The transverse-field Ising model on a polyhedron of 12 triangles and 2 quadrilaterals, at Γ = 2

With Pauli matrices on 10 sites, H = C − Γ Σ Xᵢ and C = Σ J ZᵢZⱼ over 22 bonds:
J = 2 on 1–6, 1–7, 4–5, 6–7, 6–9, 7–9, 8–9
J = 1 on 2–3, 3–4, 4–8, 4–10, 5–6, 5–10, 6–10, 7–8, 8–10
J = −1 on 1–2, 2–5, 3–5, 3–7, 3–8, 9–10
Bound the lowest energy E₀.

Bounds are rounded outwards (lower ones down, upper ones up), and the values g(b) are rounded down before they are summed. Errors come from the printed bounds.

C is least, −17, in 2 configurations, such as {3,5,6,7,8} down, which frustrates 2–5, 4–10, 5–6, 6–7, 7–8. So −17 − 10×2 = −37 ≤ E₀ ≤ −20, the energy with every X = 1. Give each site half of its bonds' energy, of size at most ½Σ|J|. Xᵢ anticommutes with that, so E₀ ≥ −√(2² + 1.5²) − 4×√(2² + 2.5²) − 2×√(2² + 3²) − √(2² + 3.5²) − 2×√(2² + 4²) ≥ −35.493. That ignores frustration. Sharing out only 0.5C, and bounding the rest by C's minimum, E₀ ≥ −0.5×17 − √(2² + 0.75²) − 4×√(2² + 1.25²) − 2×√(2² + 1.5²) − √(2² + 1.75²) − 2×√(2² + 2²) ≥ −33.385.

No off-diagonal element is positive, so E₀ ≥ min Hψ/ψ over configurations, for any ψ > 0 (Barta). Take ψ = r^(C/2) with r = 0.833. If flipping site i raises C by 2bᵢ, then Hψ/ψ = Σ g(bᵢ) with g(b) = −b/2 − 2×0.833ᵇ, which is at least −4.464 at b = 8, −4.057 at 7, −3.669 at 6, −3.303 at 5, −2.963 at 4, −2.657 at 3, −2.388 at 2, −2.166 at 1, −2 at 0, −1.901 at −1, −1.883 at −2, −1.961 at −3, −2.154 at −4, −2.487 at −5, −2.987 at −6, −3.687 at −7, −4.628 at −8. The worst configuration at 8 of the 20 values of C:
C | configurations | down spins of the worst | Hψ/ψ
−17 | 2 | {3,5,6,7,8} | g(7) + 2g(5) + g(4) + 2g(3) + 3g(2) + g(1) ≥ −28.27
−15 | 4 | {2,3,5,6,7,8} | g(7) + 2g(4) + 4g(3) + 2g(2) + g(−1) ≥ −27.288
−13 | 18 | {3,6,7,8} | g(7) + g(5) + 2g(4) + 2g(3) + g(2) + g(1) + g(−1) + g(−2) ≥ −26.938
−5 | 122 | {4…8} | g(7) + 2g(5) + g(2) + 2g(0) + 2g(−1) + g(−3) + g(−4) ≥ −24.968
3 | 94 | {1,4,6,7,9} | g(5) + 2g(4) + g(1) + 2g(−1) + g(−3) + g(−4) + g(−5) + g(−6) ≥ −24.786
9 | 38 | {2,4} | 2g(5) + g(0) + 2g(−1) + g(−2) + 2g(−5) + g(−6) + g(−8) ≥ −26.88
19 | 8 | {3} | g(3) + g(−1) + 3g(−3) + g(−4) + g(−5) + g(−6) + 2g(−8) ≥ −27.325
25 | 2 | {2,3} | 4g(−3) + 2g(−5) + 2g(−6) + 2g(−8) ≥ −28.048
The other 12 values of C give at least −27.114, so Barta's bound is E₀ ≥ −28.27.

The eigenvector certifies −24.78446 ≤ E₀ ≤ −24.78445. It has mean X ≈ 0.76, and weight ≈ 0.12 on the 2 minima of C. Optimized Barta and Rayleigh bounds, with sizes counted after symmetry, and errors from that upper end relative to the 4.78445 that it gains below −20:
  log ψ ∝ C (1 parameter): −28.244 (72%) and −24.473 (6.5%)
  a weight per bond (22 parameters, 0.1 s): −26.070 (27%) and −24.632 (3.2%)
  + ZᵢZⱼ at distance 2 (43 parameters, 0.2 s): −25.249 (9.7%) and −24.767 (0.36%)
  + all ZᵢZⱼ (45 parameters, 0.1 s): −25.217 (9.0%) and −24.770 (0.30%)
  + any function of each bᵢ (77 parameters, 0.6 s): −24.963 (3.7%) and −24.7796 (0.10%)
Minimizing ⟨H⟩ subject only to ⟨O†O⟩ ≥ 0 needs no enumeration. It gives −25.485 (15%; 145 moments) with O spanned by 1 and single Paulis and −25.485 (15%; 454 moments) with bond ZZ too.

The two simple lower bounds at other fields, each retuned, with wC shared out among the sites and the rest bounded by C's minimum:
Γ | w | anticommutation ≥ | r | Barta ≥ | E₀ ≤
0.25 | 0.05 | −19.06 | 0.62 | −17.66 | −17.12
1 | 0.25 | −25.20 | 0.758 | −21.33 | −18.93
3 | 0.7 | −41.58 | 0.8726 | −36.39 | −33.21
10 | 1 | −104.36 | 0.9536 | −102.38 | −101.01